Conditions for an energy difference from 2-RDM bounds: 8 electrons in 7 orbitals of methanethiol with its C–S bond stretched to 2.15 Å

Methanethiol (CH₄S, SMILES CS), with its C–S bond stretched from 1.82 to 2.15 Å. Bond lengths in Å: C–H3, C–H5 1.09. We keep 8 electrons in 7 atom-centred combinations of RHF/6-31G* orbitals, and freeze the other 18. They are 1 = sp(C→H3), 2 = s(H3), 3 = sp(C→H5), 4 = s(H5), 5 = p(S), 6 = sp(C→S), 7 = sp(S→C).

H = Σ h_pq E_pq + ½ Σ (pq|rs)(E_pq E_rs − δ_qr E_ps), where E_pq = a_p†a_q + b_p†b_q, and a and b annihilate up and down electrons. Our bounds are for this finite model, defined by these rounded integrals, with h_pq = h_qp, (pq|rs) = (qp|rs) = (rs|pq) and all others zero. Repulsion integrals under 8 were replaced by their mean field. All energies are in millihartree.
h11 = −3224, h22 = −2471, h33 = −3224, h44 = −2471, h55 = −2344, h66 = −3203, h77 = −2655, h12 = −408, h13 = −93, h14 = −65, h15 = 28, h16 = −97, h17 = −24, h23 = −65, h24 = −46, h25 = −8, h26 = −30, h27 = −28, h34 = −408, h35 = −28, h36 = −97, h37 = −24, h45 = 8, h46 = −30, h47 = −28, h67 = −186
(11|11) = 798, (11|22) = 498, (11|33) = 638, (11|44) = 373, (11|55) = 222, (11|66) = 605, (11|77) = 275, (22|22) = 821, (22|33) = 373, (22|44) = 262, (22|55) = 184, (22|66) = 366, (22|77) = 210, (33|33) = 798, (33|44) = 498, (33|55) = 222, (33|66) = 605, (33|77) = 275, (44|44) = 821, (44|55) = 184, (44|66) = 366, (44|77) = 210, (55|55) = 464, (55|66) = 260, (55|77) = 435, (66|66) = 677, (66|77) = 341, (77|77) = 545
(12|12) = 15, (13|13) = 63, (16|16) = 61, (34|34) = 15, (36|36) = 61, (57|57) = 34, (67|67) = 11
(11|12) = 8, (11|13) = 27, (11|14) = 21, (11|15) = 11, (11|16) = 15, (11|34) = −20, (11|36) = −24, (11|46) = 15, (11|67) = −12, (22|12) = 26, (22|13) = 22, (22|14) = 13, (22|16) = 8, (22|23) = −21, (22|24) = −8, (22|26) = −21, (22|36) = −21, (22|57) = −8, (33|12) = −20, (33|13) = 27, (33|16) = −24, (33|23) = 21, (33|26) = 15, (33|34) = 8, (33|35) = −11, (33|36) = 15, (33|67) = −12, (44|13) = 22, (44|14) = −21, (44|16) = −21, (44|23) = 13, (44|24) = −8, (44|34) = 26, (44|36) = 8, (44|46) = −21, (44|57) = 8, (55|13) = −9, (55|16) = 13, (55|36) = 13, (66|12) = −14, (66|13) = −10, (66|14) = 16, (66|16) = 28, (66|23) = 16, (66|26) = 15, (66|34) = −14, (66|36) = 28, (66|46) = 15, (77|13) = −12, (77|16) = 21, (77|26) = 10, (77|36) = 21, (77|46) = 10, (77|67) = 16
(13|16) = −10, (13|36) = −10, (16|36) = 9

Let Δ be the energy of the lowest triplet with 8 electrons less that of the lowest singlet with 8, which is a spin gap within these orbitals. The difference of two lower bounds only estimates Δ. A rigorous window takes each lower bound against the other state's upper bound, so its width is the sum of the two gaps. Which conditions narrow it? The variational 2-RDM (two-electron reduced density matrix) lower bound, or bootstrap, is a semidefinite program. Its unknowns are the one- and two-body moments (expectation values), and it minimizes ⟨H⟩ under conditions that the true state meets. The moments that it finds, the minimizer, need not be those of any state. They can be taken real, and averaged over spin rotations. For an open shell, averaging over rotations makes the program smaller but the bound weaker. We start with the sum rules ⟨N⟩ = 8, ⟨E_pq N⟩ = 8⟨E_pq⟩ and ⟨S²⟩ = 0 for the singlet, or ⟨N⟩ = 8, ⟨E_pq N⟩ = 8⟨E_pq⟩ and ⟨S²⟩ = 2 for the triplet, and with ⟨O†O⟩ ≥ 0 for every O that removes two electrons (the P condition), adds two (Q) or moves one (G). At each step we try further conditions, going on to larger ones, up to a limit, if none gains much. We shortlist them by their results, and from that list keep for both states the cheapest that narrows the window at least three quarters as much as the best. Where a cost differs between the states we give the larger.

For orbital 1, say, α1 = a1†a1, β1 = b1†b1, α1′ = 1 − α1, n1 = E11, m1 = 2 − n1, q1 = n1 − 1, S1 is its spin, and z1 and s1 project on zero and single occupation. Numbers are computed in floating point unless they are called proved. Proved bounds are rounded outwards. Unproved energies and gains can be off by 1 in their last digit, as we round them so that they add up. Working uses the printed numbers, an expectation value given without working uses the unrounded moments, and a 0 may be a small number rounded.

The upper bounds come from trial states. Their main configurations are given as the number of electrons in each orbital, with their weights rounded down.
With 8 electrons, the lowest singlet eigenvector is at −14393.459, with 1111211 21.5%, 1120211 9.8%, 2011211 9.8%, 1111202 7.1%, 0211211 5.5%, 1102211 5.5%.
With 8 electrons, the lowest triplet eigenvector is at −14203.997, with 1111112 26.5%, 1120112 11.0%, 2011112 11.0%, 0211112 7.5%, 1102112 7.5%, 1111121 7.1%.
They put Δ at 189.462.

Step 1. P, Q and G leave gaps of 4.255 and 15.442. So the difference of the two lower bounds has an error of −11.187, and the window on Δ has width 19.697.

We look at the singlet. We show a few of the moments, rounded, in units of 10⁻⁵. We mostly pick ones that differ a lot from the trial state's, or that a test below depends on.
moment | meaning | trial state | minimizer
S1·S2 | spin correlation of sp(C→H3) and s(H3) | −43080 | −43647
S1·S6 | spin correlation of sp(C→H3) and sp(C→S) | 1518 | 2004
S2·S7 | spin correlation of s(H3) and sp(S→C) | 1459 | 1926
S3·S6 | spin correlation of sp(C→H5) and sp(C→S) | 1518 | 2004
S4·S7 | spin correlation of s(H5) and sp(S→C) | 1459 | 1926
E15 | an electron from p(S) to sp(C→H3) | −4958 | −5220
E35 | an electron from p(S) to sp(C→H5) | 4958 | 5220
Against the trial state, the minimizer changes the terms of H that move no electrons by −6.70. Among the others, it saves most on moving an electron from p(S) to sp(C→H3) (−0.23), then an electron from p(S) to sp(C→H5) (−0.23), then a pair from sp(C→H3) to sp(C→S) (−0.22).

To find the numbered tests, we scan thousands of simple inequalities at the minimizer, and pick a few that it breaks, favouring short ones with a large estimated gain. For contrast, we sometimes add one that it meets.

Erdahl's T2 condition is ⟨O†O + OO†⟩ ≥ 0 for any sum O of products of a creator followed by two annihilators. The three-body terms cancel.
(1) This tests the amplitude for moving two electrons from sp(C→H3) and p(S) to s(H3) with the T2 operators u = b1†a1a2, v = b2†a1a5 and w = b6†a2a6, writing (u,v) for ⟨u†v + vu†⟩.
(u,u) = ⟨α1β1′α2 + α1′β1α2′⟩ = ⟨β1 − α1β1 + α1α2 − β1α2⟩ = 56210 − 27033 + 245 − 29343 = 79
(v,v) = ⟨α1β2′α5 + α1′β2α5′⟩ = ⟨α1 − α1β2 − α1α5′ + β2α5′⟩ = 56210 − 29343 − 301 + 184 = 26750
(w,w) = ⟨α2α6β6′ + α2′α6′β6⟩ = ⟨β6 + α2α6 − α2β6 − α6β6⟩ = 45352 + 19896 − 21257 − 13185 = 30806
(u,v) = ⟨−a2†b2†b1a5⟩ = −1116
(u,w) = ⟨a1†b6†b1a6⟩ = −1336
(v,w) = 0
For O = 20u + v + w, (O,O) = 400(79) + 26750 + 30806 + 40(−1116) + 40(−1336) + 2(0) = −8924, which is impossible. The trial state gives 40437. Mixing in 8924/49361 ≈ 18% of the trial state would repair it, so alone it can close at most that much of the gap.

(2) X = α1 + α2 + β5′ − 1 takes integer values, so X(X − 1) ≥ 0.
⟨½X(X − 1)⟩ = ⟨1 − α1 − α2 − β5′ + α1α2 + α1β5′ + α2β5′⟩ = 100000 − 56210 − 44008 − 431 + 245 + 247 + 184 = 27, so it holds. The trial state gives 84.

We look at the triplet. The unit is now 10⁻⁴.
moment | meaning | trial state | minimizer
q5 | excess electrons in p(S) | 101 | 1271
s5 | p(S) singly occupied | 9865 | 8697
S3·S4 | spin correlation of sp(C→H5) and s(H5) | −4326 | −4545
S4·S5 | spin correlation of s(H5) and p(S) | −40 | 102
E67 | an electron from sp(S→C) to sp(C→S) | 4107 | 4577
Against the trial state, the minimizer changes the terms of H that move no electrons by −27.87. Among the others, it saves most on moving an electron from sp(S→C) to sp(C→S) (−19.65).

(3) X = α3 + α4 + β5 − 1 takes integer values, so X(X − 1) ≥ 0.
⟨½X(X − 1)⟩ = ⟨1 − α3 − α4 − β5 + α3α4 + α3β5 + α4β5⟩ = 10000 − 5340 − 4649 − 5636 + 52 + 2975 + 2563 = −35, which is impossible. The trial state gives 16.2.

T1 is like T2, but for products of three annihilators.
(4) This tests the spins and occupations of sp(C→H5), s(H5) and p(S) with the T1 operators u = a3a4b5, v = a3b4a5 and w = b3a4a5.
(u,u) = ⟨α3α4β5 + α3′α4′β5′⟩ = ⟨1 − α3 − α4 − β5 + α3α4 + α3β5 + α4β5⟩ = −35, which is already impossible
(v,v) = ⟨α3β4α5 + α3′β4′α5′⟩ = ⟨1 − α3 − β4 − α5 + α3β4 + α3α5 + β4α5⟩ = 3055
(w,w) = ⟨β3α4α5 + β3′α4′α5′⟩ = ⟨1 − β3 − α4 − α5 + β3α4 + β3α5 + α4α5⟩ = 3063
(u,v) = ⟨−a4†b5†b4a5⟩ = 68
(u,w) = ⟨−a3†b5†b3a5⟩ = 60
(v,w) = ⟨−a3†b4†b3a4⟩ = −3030
For O = 2u − v − w, (O,O) = 4(−35) + 3055 + 3063 − 4(68) − 4(60) + 2(−3030) = −594, which is impossible. The trial state gives 59.

T2′ extends T2 by letting each of its two squares add its own single annihilators, on any of the same orbitals, to O. Braces limit O to some orbitals. Three sets in braces give the orbitals for each of O's three factors. Doublet or quartet limits O to that spin. We can ask that a few orbitals have a positive reduced density matrix, with only the electron numbers and spins that the other orbitals can complete. Its higher moments are new unknowns, shared with any other condition on those orbitals.
A condition's cost is its number of Lagrange multipliers: one for an equation or inequality, and r(r + 1)/2 for each spin block with r rows, which makes 3724 for P, Q and G. Its gain is the rise in the bound when we add it and solve again.
To search for good orbitals for a type of condition, we estimate the gains of many choices for one state, solve with up to three of the most promising, and list the best for that state. Other candidates may just take the orbitals of a numbered test. In all we solve with 18 conditions, and list 9.
condition | cost | singlet's gain | triplet's gain | error | width
(1) alone | 1 | 0.014 | 0.000 | −11.201 | 19.683
T1 on {3}{4}{5} | 4 | 0.000 | 1.037 | −10.150 | 18.660
(4) with any coefficients | 6 | 0.000 | 1.037 | −10.150 | 18.660
density matrix of {3,4,7} | 105 | 0.163 | 0.227 | −11.123 | 19.307
density matrix of {1,2,5} | 105 | 0.005 | 2.275 | −8.917 | 17.417
density matrix of {3,4,5} | 105 | 0.005 | 2.275 | −8.917 | 17.417
T1 on {3,4,5,6} | 220 | 0.081 | 2.782 | −8.486 | 16.834
doublet T2 on {1,6,7}†{2,3}{1,4,5} | 666 | 0.073 | 2.776 | −8.484 | 16.848
T2′ on {6,7}†{2,3}{1,4,6} | 744 | 0.204 | 2.444 | −8.947 | 17.049
We keep the density matrix of {1,2,5}, and the gaps become 4.250 and 13.167.

Step 2. The triplet has the larger gap. The unit is now 10⁻³.
moment | meaning | trial state | minimizer
q5 | excess electrons in p(S) | 10 | 111
q6 | excess electrons in sp(C→S) | 205 | 186
s5 | p(S) singly occupied | 986 | 885
S3·S4 | spin correlation of sp(C→H5) and s(H5) | −433 | −454
E67 | an electron from sp(S→C) to sp(C→S) | 411 | 448

The negative eigenvalues of the whole T1 matrix, over spin orbitals, add up to −176 in those units, with most weight on products of the orbitals 345 (12%), 346 (10%), 126 (8%) and 123 (5%). Those of T2 add up to −631, led by 6†34 (3%), 5†34 (3%), 6†12 (3%) and 3†36 (2%).

(5) X = m7 − q6, or 3 less the electrons in sp(C→S) and sp(S→C), takes integer values, so X² ≥ X.
⟨X⟩ = ⟨m7 − q6⟩ = 294 − 186 = 108
⟨X²⟩ = ⟨1 + m7 − s6 + 2 z7 − 2 q6m7⟩ = 1000 + 294 − 771 + 2(8) − 2(219) = 101
⟨½X(X − 1)⟩ = ½(101) − ½(108) = −3.5, which is impossible. The trial state gives 0.2.

(6) This tests the amplitude for moving an electron from p(S) to sp(C→S) with the T1 operators u = a3a4b5 and v = a3a4b6.
(u,u) = ⟨α3α4β5 + α3′α4′β5′⟩ = ⟨1 − α3 − α4 − β5 + α3α4 + α3β5 + α4β5⟩ = 1000 − 533 − 465 − 556 + 5 + 293 + 253 = −3, which is already impossible
(v,v) = ⟨α3α4β6 + α3′α4′β6′⟩ = ⟨1 − α3 − α4 − β6 + α3α4 + α3β6 + α4β6⟩ = 1000 − 533 − 465 − 593 + 5 + 299 + 287 = 0
(u,v) = ⟨−b6†b5 + b6†b5α3 + b6†b5α4⟩ = −0 + 1 + (−2) = −1
For O = 3u + v, (O,O) = 9(−3) + 0 + 6(−1) = −33, which is impossible. The trial state gives 15.4.

We solve with 16 conditions, and list 8.
condition | cost | singlet's gain | triplet's gain | error | width
T1 on {3}{4}{5,6} | 13 | 0.000 | 2.032 | −6.885 | 15.385
(5) for every choice of orbitals | 21 | 0.000 | 0.062 | −8.855 | 17.355
density matrix of {3,4,5} | 105 | 0.009 | 2.186 | −6.740 | 15.222
T1 on {3,4,5,6} | 220 | 0.083 | 2.852 | −6.148 | 14.482
T2′ on {5,6,7}†{3,4}{3,5} | 541 | 0.116 | 2.658 | −6.375 | 14.643
T2 on {5,6,7}†{3,4}{3,5,6} | 681 | 0.191 | 2.854 | −6.254 | 14.372
doublet T1 on {2,4}{1,4,6}{1,2,3,5} | 703 | 1.048 | 3.594 | −6.371 | 12.775
doublet T1 on {2,3}{5,6}{1,3,4,5,6,7} | 741 | 0.204 | 4.207 | −4.914 | 13.006
We keep doublet T1 on {2,4}{1,4,6}{1,2,3,5}, and the gaps become 3.202 and 9.573.

Step 3. The triplet has the larger gap. The unit is now 10⁻⁴.
moment | meaning | trial state | minimizer
q5 | excess electrons in p(S) | 101 | 681
s4 | s(H5) singly occupied | 5871 | 6085
s5 | p(S) singly occupied | 9865 | 9282
S4·S5 | spin correlation of s(H5) and p(S) | −40 | 84
E67 | an electron from sp(S→C) to sp(C→S) | 4107 | 4333

(7) X = q3 + q4 + q5, the electrons in sp(C→H5), s(H5) and p(S) less 3, takes integer values, so X² ≥ X.
⟨X⟩ = ⟨q3 + q4 + q5⟩ = 649 + (−675) + 681 = 655
⟨X²⟩ = ⟨3 − s3 − s4 − s5 + 2 q3q4 + 2 q3q5 + 2 q4q5⟩ = 30000 − 6050 − 6085 − 9282 + 2(−3841) + 2(−23) + 2(−126) = 603
⟨½X(X − 1)⟩ = ½(603) − ½(655) = −26, which is impossible. The trial state gives 12.9. So alone it can close at most 26/38.9 ≈ 67% of the gap.

(8) This tests the amplitude for moving an electron from sp(C→H5) to sp(C→S) with the T1 operators u = a3a4b5 and v = a4b5a6.
(u,u) = ⟨α3α4β5 + α3′α4′β5′⟩ = ⟨1 − α3 − α4 − β5 + α3α4 + α3β5 + α4β5⟩ = −29, which is already impossible
(v,v) = ⟨α4β5α6 + α4′β5′α6′⟩ = ⟨1 − α4 − β5 − α6 + α4β5 + α4α6 + β5α6⟩ = 1762
(u,v) = ⟨−a6†a3 + a6†a3α4 + a6†a3β5⟩ = 112
For O = 14u − v, (O,O) = 196(−29) + 1762 − 28(112) = −7058, which is impossible. The trial state gives 2304.

We solve with 27 conditions, and list 11. From a long list like this one we also drop some at random, but never the best of all for that state.
condition | cost | singlet's gain | triplet's gain | error | width
(7) alone | 1 | 0.000 | 0.062 | −6.309 | 12.713
(8) with any coefficients | 3 | 0.000 | 0.654 | −5.717 | 12.121
(7) for every choice of orbitals | 35 | 0.000 | 0.062 | −6.309 | 12.713
density matrix of {3,6,7} | 105 | 0.055 | 0.342 | −6.084 | 12.378
density matrix of {3,4,5} | 105 | 0.000 | 2.030 | −4.341 | 10.745
doublet T2 on {4,5,7}†{3}{4,5,6} | 171 | 0.000 | 1.189 | −5.182 | 11.586
doublet T1 on {3,4}{3,6}{4,5,6,7} | 253 | 0.310 | 2.486 | −4.195 | 9.979
doublet T1 on {4,7}{3,6,7}{4,5,6} | 351 | 0.281 | 2.666 | −3.986 | 9.828
T1 on {3,4,5,6,7} | 875 | 0.457 | 3.274 | −3.554 | 9.044
T2 on {3,4,5,6,7}†{3,4,5}{3,4,5} | 1155 | 0.078 | 2.123 | −4.326 | 10.574
T1 on {1,4,6}{2,3,6}{2,5,6,7} | 1816 | 0.689 | 3.344 | −3.716 | 8.742
We keep T1 on {3,4,5,6,7}, and the gaps become 2.745 and 6.299.

Step 4. The triplet has the larger gap.
moment | meaning | trial state | minimizer
q5 | excess electrons in p(S) | 101 | 511
s5 | p(S) singly occupied | 9865 | 9451
S6·S7 | spin correlation of sp(C→S) and sp(S→C) | −20 | −159
E53 | an electron from sp(C→H5) to p(S) | 731 | 909
E67 | an electron from sp(S→C) to sp(C→S) | 4107 | 4252

We solve with 18 conditions, and list 7.
condition | cost | singlet's gain | triplet's gain | error | width
T1 on {1,2,5,6,7} | 875 | 0.539 | 1.134 | −2.959 | 7.371
density matrix of {1,2,6,7} | 902 | 0.522 | 1.440 | −2.636 | 7.082
doublet T1 on {1,2,7}{1,3,6}{1,2,4,5,7} | 1711 | 0.720 | 1.490 | −2.784 | 6.834
doublet T2 on {1,2,5,6,7}†{1,2}{1,2,6,7} | 1830 | 0.407 | 0.951 | −3.010 | 7.686
T1 on {1,2,3,4,6,7} | 2695 | 0.947 | 1.575 | −2.926 | 6.522
T2 on {1,2,5,6,7}†{1,2,7}{1,2,6,7} | 3315 | 0.441 | 1.021 | −2.974 | 7.582
doublet T1 on {1,3,6,7}{1,2,4,5,7}{1,2,5,6,7} | 4371 | 1.078 | 2.262 | −2.370 | 5.704
We keep T1 on {1,2,3,4,6,7}, and the gaps become 1.798 and 4.724.

Step 5. The triplet has the larger gap.
moment | meaning | trial state | minimizer
q5 | excess electrons in p(S) | 101 | 405
s5 | p(S) singly occupied | 9865 | 9544
S6·S7 | spin correlation of sp(C→S) and sp(S→C) | −20 | −133
E51 | an electron from sp(C→H3) to p(S) | −731 | −962
E67 | an electron from sp(S→C) to sp(C→S) | 4107 | 4217

We solve with 15 conditions, and list 9.
condition | cost | singlet's gain | triplet's gain | error | width
density matrix of {1,2,6,7} | 902 | 0.126 | 0.524 | −2.528 | 5.872
T1 on {1,2,3,5,6,7} | 2695 | 0.301 | 0.487 | −2.740 | 5.734
T2′ on {1,2,5,6,7}†{1,2}{1,5,6,7} | 4285 | 0.114 | 0.547 | −2.493 | 5.861
doublet T1 on {1,2,4,6}{1,2,3,4,5}{2,3,4,6,7} | 4465 | 0.511 | 1.234 | −2.203 | 4.777
doublet T2 on {1,2,3,4,6,7}†{1,4}{1,2,3,4,5} | 4656 | 0.034 | 0.388 | −2.572 | 6.100
doublet T1 | 6328 | 0.790 | 1.582 | −2.134 | 4.150
all of T1 | 6958 | 0.793 | 1.582 | −2.137 | 4.147
T2 on {1,3,4,5,6,7}†{2,4,5}{1,2,3,5} | 8745 | 0.045 | 0.584 | −2.387 | 5.893
T2′ on {1,2,5,6,7} | 10455 | 0.201 | 0.692 | −2.435 | 5.629
We keep doublet T1, and the gaps become 1.008 and 3.142.

In one more step we find no promising test that differs much from the earlier ones. We solve with 6 conditions, but the one that we would keep narrows the window by only 9%. We stop without it.

For comparison, P, Q and G would leave 1.005 and 3.257 with all of T1 at a cost of 6958, or 0.075 and 1.962 with all of T2′ at a cost of 74781.

For the member of the multiplet with Sz = S, which S₊ annihilates, instead of the average over rotations, P, Q and G alone would cost 10675 and leave an energy gap of 2.501 for the triplet.

For the conditions that we kept, the Lagrange multipliers write H as a constant plus terms with nonnegative expectation values (a sum-of-squares certificate, too long to print). Rounding them and the trial states, checking in exact arithmetic and rounding the result outwards proves −14394.468 ≤ E(singlet) ≤ −14393.459 and −14207.140 ≤ E(triplet) ≤ −14203.997.
So 186.319 ≤ Δ ≤ 190.471.